Testing whether energies add for a quadratic-plus-quartic potential on the line

(a) A particle on the line has H = −d²/dx² + V with V = x⁴/4 + x²/2 (ħ²/2m = 1). E₀ is its lowest energy. The ground state has no node, so work among even states. By symmetry all formulas are written for x > 0. Let e₁ and e₂ be the corresponding energies with V replaced by V₁ = x²/2 and by V₂ = x⁴/4. Prove or refute the claim E₀ ≥ e₁ + e₂.
(b) As in (a), with V = x⁴/4 + x² and V₁ = x².

Bounds are rounded outwards (lower ones down, upper ones up). Percentages and bounds on e₁ + e₂ come from the rounded numbers as printed.

(a) Adding the two Hamiltonians counts the kinetic energy twice, so the claim is not automatic. For real W(x), integrating ‖ψ′ + Wψ‖² by parts gives H = A†A + U, with A = d/dx + W and U = V + W′ − W² (W(0) = 0 leaves no boundary term). As A†A ≥ 0, H ≥ inf U, and a number lies under U if the difference can be written with no negative term.

For V₁. With W = ax, U = (1/2 − a²)x² + a, and inf U is largest near a = 0.707. For W = 7x/10,
  W′ = 7/10 and W² = 49x²/100
  U = x²/100 + 7/10
  U − 7/10 = x²/100 ≥ 0
so e₁ ≥ 7/10 = 0.7.

For V₂. With W = bx² + ax, U = (1/4 − b²)x⁴ − 2abx³ − a²x² + 2bx + a, and inf U is largest near a = 0.595 and b = 0.177. For W = x²/5 + 3x/5,
  W′ = 2x/5 + 3/5 and W² = x⁴/25 + 6x³/25 + 9x²/25
  U = 21x⁴/100 − 6x³/25 − 9x²/25 + 2x/5 + 3/5
  U − 9/16 = 21x⁴/100 − 6x³/25 − 9x²/25 + 2x/5 + 3/80 = (x − 5/4)²(21x²/100 + 57x/200 + 3/125) + 3x²/8000 + 47x/3200 ≥ 0
so e₂ ≥ 9/16 > 0.56.

For V. The state ψ = e^(−ax²/2) has ⟨xⁿ⁺²⟩/⟨xⁿ⟩ = (n + 1)/(2a), and kinetic energy a/2. So ⟨H⟩ = a/2 + 3/(16a²) + 1/(4a), which has a minimum near a = 1.09, and a = 1 gives E₀ ≤ 1/2 + 3/16 + 1/4 = 15/16 < 0.94.

So E₀ ≤ 0.94 < 1.26 ≤ e₁ + e₂, and the claim is false. Numerically (uncertified) e₁ ≈ 0.707, e₂ ≈ 0.668 and E₀ ≈ 0.926, so the sum is off by 48% of the zero-point energy.

(b) For V₁. With W = ax, U = (1 − a²)x² + a, and inf U is largest near a = 1.00. For W = x,
  W′ = 1 and W² = x²
  U = 1
so e₁ ≥ 1.

For V₂. With W = ax, U = x⁴/4 − a²x² + a, and inf U is largest near a = 0.630. For W = 2x/3,
  W′ = 2/3 and W² = 4x²/9
  U = x⁴/4 − 4x²/9 + 2/3
  U − 38/81 = x⁴/4 − 4x²/9 + 16/81 = (1/4)(x² − 8/9)² ≥ 0
so e₂ ≥ 38/81 > 0.46.

For V. The state ψ = e^(−ax²/2) has ⟨xⁿ⁺²⟩/⟨xⁿ⟩ = (n + 1)/(2a), and kinetic energy a/2. So ⟨H⟩ = a/2 + 3/(16a²) + 1/(2a), which has a minimum near a = 1.26, and a = 4/3 gives E₀ ≤ 2/3 + 27/256 + 3/8 = 881/768 < 1.15.

So E₀ ≤ 1.15 < 1.46 ≤ e₁ + e₂, and the claim is false. Numerically (uncertified) e₁ ≈ 1.000, e₂ ≈ 0.668 and E₀ ≈ 1.142, so the sum is off by 46% of the zero-point energy.